Sum-rule bounds on the polarizability of GeAs⁻

GeAs⁻ has a bond of 2.18 Å, with z pointing from Ge to As. Ĥ is the Coulomb Hamiltonian of 8 electrons (58 more are frozen) in 8 orbitals: 14σ² 15σ² 7π⁴ of Hartree–Fock (RHF) in aug-cc-pVDZ, and the 4 virtual combinations spanning their coupled response to an electric field along x. Its rounded integrals define a finite-basis problem, not the continuum one. Energies are in Eh, with totals counted from E(RHF) = −4309.548 Eh. The Fock levels are 14σ −0.325 (59% on Ge), 15σ −0.123 (53% on Ge), 7π −0.096 (65% on As), v₁ 0.219, v₂ 0.253, v₃ 0.313 and v₄ 0.381. Percentages are uncertified weights of orbitals on atoms and, below, of vectors in excitations i → a of the RHF determinant (only the largest are listed).

ψ is the lowest of 480 ¹A₁ states (in C₂v). An excited state n, at ω above it, has strength s = |⟨n|X|ψ⟩|², where X sums the electrons' coordinates. Bound α_xx = 2Σs/ω in atomic units, from the sums m_k = Σsωᵏ, which are expectation values in ψ, and a sharp floor under ω. Bounds are rounded outwards. Widths are taken from the printed bounds; other table entries, intermediate steps and diagnostics use unrounded values.

X takes ψ into 444 excited ¹B₁ states, as 44% 7π → v₂, 22% 7π → v₄ and 15% 14σ → v₁. The lowest (95% 15σ → v₁) has ω ≥ Δ = 0.167. Both ψ and Δ come from an untimed diagonalization, and are then verified. The sums are m₀ = 12.1887, m₁ = 3.69516, m₂ = 1.21196 and m₃ = 0.426567. Putting every ω at Δ gives Unsöld's α_xx ≤ 2m₀/Δ = 24.377/0.167 ≈ 146. The mean is a₁ = m₁/m₀ = 0.30316, so by convexity α_xx ≥ 24.377/0.30316 ≈ 80.4. With the variance b₁² = m₂/m₀ − a₁² ≈ 0.007526, the worst case is a 2×2 matrix with elements a₁, b₁ and a* that has one level at Δ. That needs a* = 0.167 + 0.007526/(0.30316 − 0.167) ≈ 0.2223, so α_xx ≤ 24.377/(0.30316 − 0.007526/0.2223) ≈ 90.6. From m₃ the true element is a₂ ≈ 0.3416, and 24.377/(0.30316 − 0.007526/0.3416) ≈ 86.7 is a lower bound again. In general the sums through m_2k fix k Lanczos steps, and α_xx = 2m₀/(a₁ − b₁²/(a₂ − b₂²/…)). As the derivatives of 1/ω alternate in sign, this is too low when cut off after a_k (Gauss), and too high when closed by the a* that puts a pole at Δ (Radau):
k | a_k | b_k | a* | α_xx ≥ | ≤ | width/middle
1 | 0.3032 | 0.08675 | 0.2223 | 80.4 | 90.6 | 12%
2 | 0.3416 | 0.1608 | 0.3836 | 86.7 | 88.5 | 2.1%
3 | 0.7547 | 0.3570 | 0.5104 | 87.47 | 87.93 | 0.52%
4 | 0.8886 | 0.3381 | 0.4693 | 87.68 | 87.80 | 0.14%
5 | 1.164 | 0.4808 | 0.4997 | 87.715 | 87.745 | 0.034%
6 | 1.270 | 0.5910 | 0.6206 | 87.7225 | 87.7315 | 0.010%

The 6 steps take 2 ms. At k = 2, Gauss puts the rounded strengths 7.41 at 0.234 and 4.78 at 0.411, and Radau 2.53 at 0.167, 8.91 at 0.322 and 0.75 at 0.539. The uncertified spectrum's main lines are 3.56 at 0.193 (91% 7π → v₂), 1.11 at 0.303 (61% 7π → v₄) and 4.88 at 0.334 (38% 15σ 7π → v₁²). Radau's pole at Δ gives 34% of its bound, but the real level only 1.3% of α_xx. The upper side has 40% of the unrounded slack. The oscillator strengths sum to 2m₁ = 7.39, against 8 active electrons.

For comparison, coupled Hartree–Fock with all electrons and all of aug-cc-pVDZ gives α_xx = 86.6 (uncertified). At a frequency ν < 0.167, 2/ω becomes 1/(ω − ν) + 1/(ω + ν). At k = 6, the ν² coefficient of α_xx lies in [1469.6, 1474.6], and α_xx(ν) in:
ν | k = 1 | k = 2 | k = 6
0.05 | [82.6, 95.7] | [90.1, 92.8] | [91.608, 91.635]
0.1 | [90.2, 118.2] | [102.4, 111.4] | [106.65, 106.91]
0.15 | [106, 277] | [134, 231] | [158, 170]

Changing Ge–As from 2.18 Å, with new orbitals:
Ge–As | Δ | m₀ | a₁ | b₁ | α_xx at k = 1 | at k = 6
1.90 Å | 0.172 | 11.45 | 0.3113 | 0.0809 | [73.5, 81.4] | [78.916, 78.928]
2.60 Å | 0.140 | 13.19 | 0.2991 | 0.0992 | [88.2, 105.4] | [100.118, 100.135]

So α_xx rises at each step from 1.90 Å to 2.60 Å.